Is there a gap in a qubit chain with the moves 001 ↔ 100 and 101 ↔ 110?

Each site of an infinite chain has the states |0⟩, |1⟩, and H = Σhᵢ, where hᵢ acts on 3 consecutive sites as P₁ + P₂ + P₃, with orthogonal projectors on
P₁: 2|001⟩ − |100⟩
P₂: |101⟩ − |110⟩
P₃: the span of |010⟩, |011⟩, |111⟩
Bound Δ, the infimum of the positive spectrum over all finite defects and domain walls between zero-energy states.

All bounds are rounded outwards (lower ones down, upper ones up). The percentage width comes from the printed bounds, as does the percentage after “at least”, which is rounded down.

The moves conserve the count N(1). Up to period 3, the repeating pattern on which no term acts is 0.

Upper bounds. H maps a finite defect in such patterns only to other shapes and positions of it, and any positive level among these is at least Δ (z is the Bloch phase per step, tried at ±1). A search of hundreds of defects for low levels gave this example:
- …000 1 000… only hops, in steps of 2. On it 5H = 10 − 2z − 2z⁻¹. At z = 1 this is 6/5.

On 4 sites, h₁+h₂ splits the strings on which it acts into connected classes:
0001 0100: [[4,−2], [−2,6]]/5, characteristic polynomial 5x² − 10x + 4, eigenvalues (5 − √5)/5, (5 + √5)/5
0010 1000: [[9,−2], [−2,1]]/5, characteristic polynomial 5x² − 10x + 1, eigenvalues (5 − 2√5)/5, (5 + 2√5)/5
0011 1001 1010 1100: [[18,−4,0,0], [−4,10,0,−4], [0,0,15,−5], [0,−4,−5,7]]/10, characteristic polynomial (x − 1)(x − 2)(25x² − 50x + 11), eigenvalues (5 − √14)/5, 1, (5 + √14)/5, 2
0101 0110: [[3,−1], [−1,3]]/2, eigenvalues 1, 2
0111 (and 1 more with this spectrum): 2
1011 1101 1110: [[3,−1,0], [−1,2,−1], [0,−1,3]]/2, eigenvalues 1/2, 3/2, 2

On 5 sites, h₁+h₂+h₃ has these lowest classes:
00001 00100 10000: [[4,−2,0], [−2,10,−2], [0,−2,1]]/5, characteristic polynomial 25x³ − 75x² + 46x − 4, eigenvalues 0.104, 0.701, 2.19
00010 01000: [[9,−2], [−2,6]]/5, eigenvalues 1, 2
00011 01001 01010 01100: [[18,−4,0,0], [−4,20,0,−4], [0,0,25,−5], [0,−4,−5,17]]/10, characteristic polynomial 25x⁴ − 200x³ + 581x² − 724x + 326, eigenvalues 1.20, 1.64, 2.36, 2.80
00101 00110 10001 10010 10100 11000: [[23,−5,−4,0,0,0], [−5,23,0,−4,0,0], [−4,0,10,0,−4,0], [0,−4,0,20,0,−4], [0,0,−4,0,17,−5], [0,0,0,−4,−5,7]]/10, characteristic polynomial 1250x⁶ − 12500x⁵ + 49225x⁴ − 96450x³ + 97167x² − 46228x + 7774, eigenvalues 0.356, 0.806, 1.60, 2.06, …
00111 10011 10101 10110 11001 11010 11100: [[28,−4,0,0,0,0,0], [−4,20,0,0,−4,0,0], [0,0,20,−5,−5,0,0], [0,0,−5,20,0,−5,0], [0,−4,−5,0,15,0,−4], [0,0,0,−5,0,20,−5], [0,0,0,0,−4,−5,17]]/10, eigenvalues 0.786, 1.38, 1.58, 1.94, …
10111 11011 11101 11110: [[5,−1,0,0], [−1,4,−1,0], [0,−1,4,−1], [0,0,−1,5]]/2, characteristic polynomial (x − 2)(x − 3)(2x² − 8x + 7), eigenvalues (4 − √2)/2, 2, (4 + √2)/2, 3

A short certificate, checked exactly, is M = 0.13{h₁,h₂} + 0.87{h₂,h₃} + {h₁,h₃} + ΣᵢΣ_P aᵢ(P) Pᵢ ≥ 0, where h = ΣP:
projector | a₁, a₂, a₃ | 1 − Σa
P₁ | 0.27, −0.9, 0.72 | 0.91
P₂ | 1.3, 1, −2.21 | 0.91
P₃ | 0.25, 0.47, −0.63 | 0.91
The anticommutators have total weight 1 at each distance up to 2, as in H², and farther terms commute and have products ≥ 0. So the translates of M add up to at most H² − 0.91H, and Δ ≥ 0.91.

Lower bounds. Let εₘ be the least nonzero level of m consecutive terms with open ends. Terms more than 2 apart commute, so their products are ≥ 0, and ‖h‖ ≤ 1. Squaring the block and adding its translates, as Knabe did, then gives Δ ≥ (mεₘ − 2²)/(m − 2), which no length below makes positive. More flexibly, a semidefinite program makes Σᵢⱼhᵢhⱼ/(m − |i − j|) − γΣhᵢ/m + Y⊗1 − 1⊗Y ≥ 0 on the block, where Y acts on the excited states of m − 1 terms, within each class of strings that they connect. Over all translates Y cancels and only distant products are missing, so H² ≥ γH and Δ ≥ γ.
m | largest matrix | εₘ ≥ | in the class of | unknowns in Y | γ | seconds
3 | 7 | 0.1039 | 00001 | 27 | 1.19999 | 0.06
4 | 13 | 0.1108 | 000010 | – | not run | 0.01
5 | 24 | 0.1107 | 0000001 | – | not run | 0.02
6 | 46 | 0.1110 | 00000010 | – | not run | 0.03
7 | 86 | 0.1110 | 000000001 | – | not run | 0.04
8 | 166 | 0.1111 | 0000000010 | – | not run | 0.1
9 | 314 | 0.1111 | 00000000001 | – | not run | 0.3

What mattered at m = 3. Each version of that inequality is limited by a worst block state (uncertified), whose products at distance 0, 1, … add up to about the best γ, in units of its energy. With Y = 0 it has 59, 26, 15% of its energy on successive terms, whereas Y forces equal shares.
version | % of its energy in the leading parts of h | products by distance | γ
Y = 0 | P₁: 74, P₃: 26 | 1.000, −0.794, −0.706 | none
full | P₃: 83, P₁: 17 | 1.000, 0.333, −0.133 | 1.19999

So 1.19999 ≤ Δ ≤ 6/5, a width of under 0.001% of the upper bound. The level ε₉ ≤ 0.1112, with 53, 42, 3, 2, <1, <1, ≈0, ≈0, ≈0% of its energy on successive terms, lies at least 90% below Δ: the ends put it inside the bulk gap.